Bosons with attraction between neighbours on the fishbone chain at filling 1

Each site of the infinite fishbone chain (a backbone of A sites, each with two B sites hanging from it) holds any number of bosons, n = b†b. An A site (1/3 of all) has 2 backbone bonds and 2 side bonds, and a B site has 1 side bond.
H = −Σ_backbone K_ij − Σ_side K_ij − 0.2 Σ_backbone n_i n_j − 0.2 Σ_side n_i n_j + Σ u_i, with K_ij = b_i†b_j + h.c. and u = n(n − 1).
Bound e, the lowest energy per site at mean density ⟨n⟩ = 1.

Bounds and percentage ranges are rounded outwards (lower ends down, upper ends up). Gaps and other percentages come from the printed numbers.

Anderson's bound writes H as a sum of overlapping cluster Hamiltonians h, each at least its lowest level. A chemical potential handles the density: replacing u by v = u + 1.3n shifts e by 1.3. Each h conserves N = Σ n, so small N can be diagonalized (levels at or near the minimum are rounded down, to certified floors). For the tail of large N, h is bounded by a sum of one-site floors, since ±K_ij ≤ n_i + n_j, and 2n_i n_j ≤ n_i² + n_j².
A backbone bond has h = −K₁₂ − 0.2n₁n₂ + ¼(v₁ + v₂). On |1, 1⟩, |2, 0⟩ (symmetrized) it is [0.45, −2; −2, 1.15]. For N = 0…9 the lowest levels are 0, −0.675, −1.23, −1.652, −1.935, −2.0768, −2.075, −1.93, −1.639, −1.202. For whole n the floor is 0.15n² − 0.925n ≥ 0.6n − 3.875 on each end, so h ≥ 0.6N − 7.75, which is at least −1.75 from N = 10 on.
A side bond, from A to B, has h = −K₁₂ − 0.2n₁n₂ + ¼v₁ + v₂. On |0, 2⟩, |1, 1⟩, |2, 0⟩ it is [4.6, −√2, 0; −√2, 1.425, −√2; 0, −√2, 1.15]. For N = 0…6 the lowest levels are 0, −0.3, −0.3311, −0.064, 0.519, 1.423, 2.65. For whole n the floor is 0.15n² − 0.925n ≥ n − 6.15 on A and 0.9n² − 0.7n ≥ n − 0.8 on B, so h ≥ N − 6.95, which is at least 0.05 from N = 7 on.
So e ≥ −1.3 + 1/3 × (−2.0768) + 2/3 × (−0.3311) ≥ −2.213.

For the star of bonds around an A site, let h be 0.75u + 0.61n at the centre, plus the mean of 0.25u + 0.56n − K − 0.2n n_centre over its 2 backbone neighbours, plus the mean of 2u + 2.34n − 2K − 0.4n n_centre over its 2 side neighbours. For N = 0…10 the lowest levels are 0, −0.835, −1.391, −1.787, −2.068, −2.25, −2.339, −2.3407, −2.255, −2.084, −1.829, and none is below −1.489 from there to N = 20. For whole n the floor is 0.45n² − 3.14n ≥ 0.9n − 8.96 on the centre, 0.075n² − 0.345n ≥ 0.9n − 5.16 on each of 2 tips and 0.9n² − 0.83n ≥ 0.9n − 0.83 on each of 2 tips, so h ≥ 0.9N − 20.94, which is at least −2.04 from N = 21 on. The stars add up to H with u replaced by u + 1.17n, so e ≥ −1.17 + 1/3 × (−2.3407) ≥ −1.951.

Trial states bound e from above. The best Gutzwiller product of one-site states that was found has probabilities P(0), P(1), … ≈ 0.090, 0.339, 0.367, 0.164, 0.036, 0.004, <0.001, … with |⟨b⟩| = 1.28 on A, and 0.457, 0.456, 0.082, 0.005, <0.001, … with |⟨b⟩| = 0.77 on B. From its unrounded amplitudes, on-site energy 0.878, neighbours' interaction −0.346 and hopping −2.405 give e ≤ −1.873. Products of clusters of 2 and 1 sites, holding 1/2 of the side bonds, give −1.880. Matrix-product states of bond dimension 2, 4, 8 and 12 give −1.904, −1.909, −1.909 and −1.909.

In the table, a cluster's bonds first have equal weights within a class, each with its share of its ends. Then each u, n, K_ij and n_i n_j gets its own weight. The chemical potential is optimized for every entry. Sectors up to the listed N are certified one by one, on symmetric states, which hold the lowest level by Perron–Frobenius. An asterisk means that the tail's floor is reached, so a higher N could do better. Gaps from the reweighted bounds to −1.909 are relative to T = 2.41, the size of the hopping energy in the matrix-product state.
clusters | sites | N ≤ | states in the largest sector | e ≥ (equal) | e ≥ (reweighted) | gap | seconds
bonds | 2, 2 | 24 | 25 | −2.211 | −2.035* | 5.2% | 0.2
stars | 5 | 25 | 6825 | −1.973 | −1.950 | 1.7% | 1
sections 2 sites long | 6 | 30 | 46956 | −1.959 | −1.959 | 2.1% | 13

Once averaged over the lattice's symmetries, a state has the same ⟨n⟩, ⟨u⟩ and ⟨K⟩ throughout each class, and reweighting exploits that. The optimum of the equally weighted stars has these uncertified averages:
part | averages | its best share of the class's u or K
α: 1 A site of degree 4 | ⟨n⟩ = 1.66, ⟨u⟩ = 1.90 | 0.75
β: 2 A sites of degree 1 | ⟨n⟩ = 2.05, ⟨u⟩ = 2.96 | 0.25
γ: 2 B sites of degree 1 | ⟨n⟩ = 0.62, ⟨u⟩ = 0.15 | 1.00
2 backbone bonds α–β | ⟨K⟩ = 3.52 | 1.00
2 side bonds α–γ | ⟨K⟩ = 1.94 | 1.00
After reweighting, ⟨u⟩ = 2.07 on A sites, ⟨u⟩ = 0.16 on B sites, ⟨K⟩ = 3.31 on backbone bonds and ⟨K⟩ = 2.00 on side bonds. Leaving the weights of n or of u unoptimized gives −1.952 or −1.950. With all weights free, also making equivalent sites agree on every P(n) up to n = 4 adds nothing visible. At the reweighted optimum (−1.950) the 5-site cluster has N = 6 and 7 with weights 0.53 and 0.47. Thus −1.950 ≤ e ≤ −1.909, and the Gutzwiller bound is too high by 1.4% to 3.2% of T.

With the hopping scaled by s, using reweighted bonds:
s | e ≥ | Gutzwiller e ≤ | its largest |⟨b⟩|
1/4 | −0.397 (limited by the tail) | −0.311 | 0.95
1/2 | −0.876 | −0.746 | 1.14
3/4 | −1.435 | −1.287 | 1.23
5/4 | −2.661 (limited by the tail) | −2.485 | 1.32
3/2 | −3.304 (limited by the tail) | −3.113 | 1.35
2 | −4.617 (limited by the tail) | −4.399 | 1.39
As e is concave in s, the true hopping energy at s = 1 is at least (−4.617 + 1.909)/1 = −2.708 and at most (−1.909 + 0.876)/0.5 = −2.066.